Bounds on Li₂He⁶⁺ (isosceles triangle with apex angle 90°, R = 1.5 bohr) carried over from other molecules

Two electrons move in the continuum around fixed nuclei: Li(1) and Li(2) are each a distance R from He, at an angle of 90°, where R = 1.5. In atomic units Ĥ = h₁ + h₂ + 1/r₁₂, with h = −∇²/2 − 3/r_Li(1) − 2/r_He − 3/r_Li(2). Energies omit the nuclear repulsion, 2·6/1.5 + 9/2.121 ≈ 12.243. The point group is C2v, with Li(1) at (0, 1.06, −0.27), He at (0, 0, 0.80) and Li(2) at (0, −1.06, −0.27). How well do certified results for other charges and sizes bound the energy E of its lowest singlet and triplet, with no new integral?

Bounds are rounded outwards (lower ones down, upper ones up), with L/κ and its weighted sum rounded down and the cost of missing charge up. Percentages come from the printed numbers.

Let another molecule have the certified lower bound L, and fit on some of these centres when enlarged κ times. Scaling gives κT − ΣZ/r + 1/r₁₂ ≥ L/κ with its charges Z, where T is the kinetic energy. Averaging over equivalent placings shares those charges out. From a library of solved molecules of comparable charge and size, a linear program picks some, with weights w that use no more repulsion than Ĥ has (Σw ≤ 1), and leave a share t = 1 − Σwκ ≥ 0 of T. If charges totalling z are missing once w is rounded down, they and tT are bounded like a hydrogenic atom, which costs z²/t for singlets and 5z²/(8t) for triplets. Then E is at least Σ wL/κ less that cost. Each row names a molecule, its charges and the centres that it is put on, and κ is the first two centres' distance here over that in the molecule (rounded up if irrational).

singlets of diatomics | L | κ | Z at Li(1) | Z at He | L/κ | w
Li₂⁴⁺ (3, 3) on Li(1), He | −11.539 | 1.5/2 = 0.75 | 1.5 | 3 | −15.386 | 0.666
C₂¹⁰⁺ (6, 6) on Li(1), Li(2) | −44.857 | 2.12132/1.25 ≈ 1.69706 | 6 | 0 | −26.433 | 0.101
C₂¹⁰⁺ (6, 6) on Li(1), Li(2) | −43.354 | 2.12132/1.5 ≈ 1.41422 | 6 | 0 | −30.656 | 0.232
weighted sum |  | 0.9990021 | 2.997 | 1.998 | −20.0291 | 0.999

With z = 2·0.003 + 0.002 and t = 0.0009979, E ≥ −20.0291 − 0.0642 = −20.0933.

singlets of up to three centres | L | κ | Z at Li(1) | Z at He | L/κ | w
He₂H³⁺ (2, 1, 2) on Li(1), He, Li(2) | −5.669 | 1.5/2.5 = 0.6 | 2 | 1 | −9.449 | 0.048
He₃⁴⁺ (2, 2, 2) on Li(1), He, Li(2) | −7.594 | 1.5/2 = 0.75 | 2 | 2 | −10.126 | 0.451
Be₂Li⁹⁺ (4, 3, 4) on Li(1), He, Li(2) | −25.028 | 1.5/1.25 = 1.2 | 4 | 3 | −20.857 | 0.349
Be₂⁶⁺ (4, 4) on Li(1), Li(2) | −20.757 | 2.12132/1.5 ≈ 1.41422 | 4 | 0 | −14.678 | 0.15
weighted sum |  | 0.997983 | 2.994 | 1.997 | −14.5012 | 0.998

With z = 2·0.006 + 0.003 and t = 0.002017, E ≥ −14.5012 − 0.1116 = −14.6128. From above, the library's best singlet trial function for this shape, that of Be₂Li⁹⁺ (4, 3, 4) on Li(1), He, Li(2), with κ = 1.2, has T ≤ 14.611, 1/r₁₂ ≤ 0.666 and Σ1/r ≥ 4.334 at Li(1)/Li(2) and 1.875 at He, so E ≤ 14.611/1.2² + (0.666 − 6·4.334 − 2·1.875)/1.2 ≤ −14.093.

triplets of diatomics | L | κ | Z at Li(1) | Z at He | L/κ | w
Li₂⁴⁺ (3, 3) on Li(1), He | −11.508 | 1.5/2 = 0.75 | 1.5 | 3 | −15.344 | 0.666
C₂¹⁰⁺ (6, 6) on Li(1), Li(2) | −44.837 | 2.12132/1.25 ≈ 1.69706 | 6 | 0 | −26.421 | 0.101
C₂¹⁰⁺ (6, 6) on Li(1), Li(2) | −43.352 | 2.12132/1.5 ≈ 1.41422 | 6 | 0 | −30.655 | 0.232
weighted sum |  | 0.9990021 | 2.997 | 1.998 | −19.9996 | 0.999

With z = 2·0.003 + 0.002 and t = 0.0009979, E ≥ −19.9996 − 0.0401 = −20.0397.

triplets of up to three centres | L | κ | Z at Li(1) | Z at He | L/κ | w
He₃⁴⁺ (2, 2, 2) on Li(1), He, Li(2) | −7.376 | 1.5/2 = 0.75 | 2 | 2 | −9.835 | 0.442
Be₂Li⁹⁺ (4, 3, 4) on Li(1), He, Li(2) | −24.965 | 1.5/1.25 = 1.2 | 4 | 3 | −20.805 | 0.371
Li₂⁴⁺ (3, 3) on Li(1), Li(2) | −11.508 | 2.12132/2 ≈ 1.06067 | 3 | 0 | −10.850 | 0.115
Be₂⁶⁺ (4, 4) on Li(1), Li(2) | −20.686 | 2.12132/1.5 ≈ 1.41422 | 4 | 0 | −14.628 | 0.07
weighted sum |  | 0.99767245 | 2.993 | 1.997 | −14.3375 | 0.998

With z = 2·0.007 + 0.003 and t = 0.00232755, E ≥ −14.3375 − 0.0777 = −14.4152. From above, the library's best triplet trial function for this shape, that of Be₂Li⁹⁺ (4, 3, 4) on Li(1), He, Li(2), with κ = 1.2, has T ≤ 15.284, 1/r₁₂ ≤ 0.611 and Σ1/r ≥ 4.435 at Li(1)/Li(2) and 1.790 at He, so E ≤ 15.284/1.2² + (0.611 − 6·4.435 − 2·1.790)/1.2 ≤ −14.035.

Solving this system directly shows the losses. In brackets is each bound's distance from the direct upper bound, relative to the ionization energy (the ion's ground energy, from a separate trial function, less this level's upper bound: −7.457 + 14.204 = 6.747 for ¹A₁, −7.457 + 14.145 = 6.688 for ³B₂):

spin | direct enclosure | direct, without electron repulsion | carried lower bounds | carried upper bound
singlet | [−14.2044340, −14.2043695] | −14.940 (11%) | −20.0933 (87%), −14.6128 (6.1%) | −14.093 (1.7%)
triplet | [−14.1456931, −14.1456763] | −14.689 (8.1%) | −20.0397 (88%), −14.4152 (4.0%) | −14.035 (1.7%)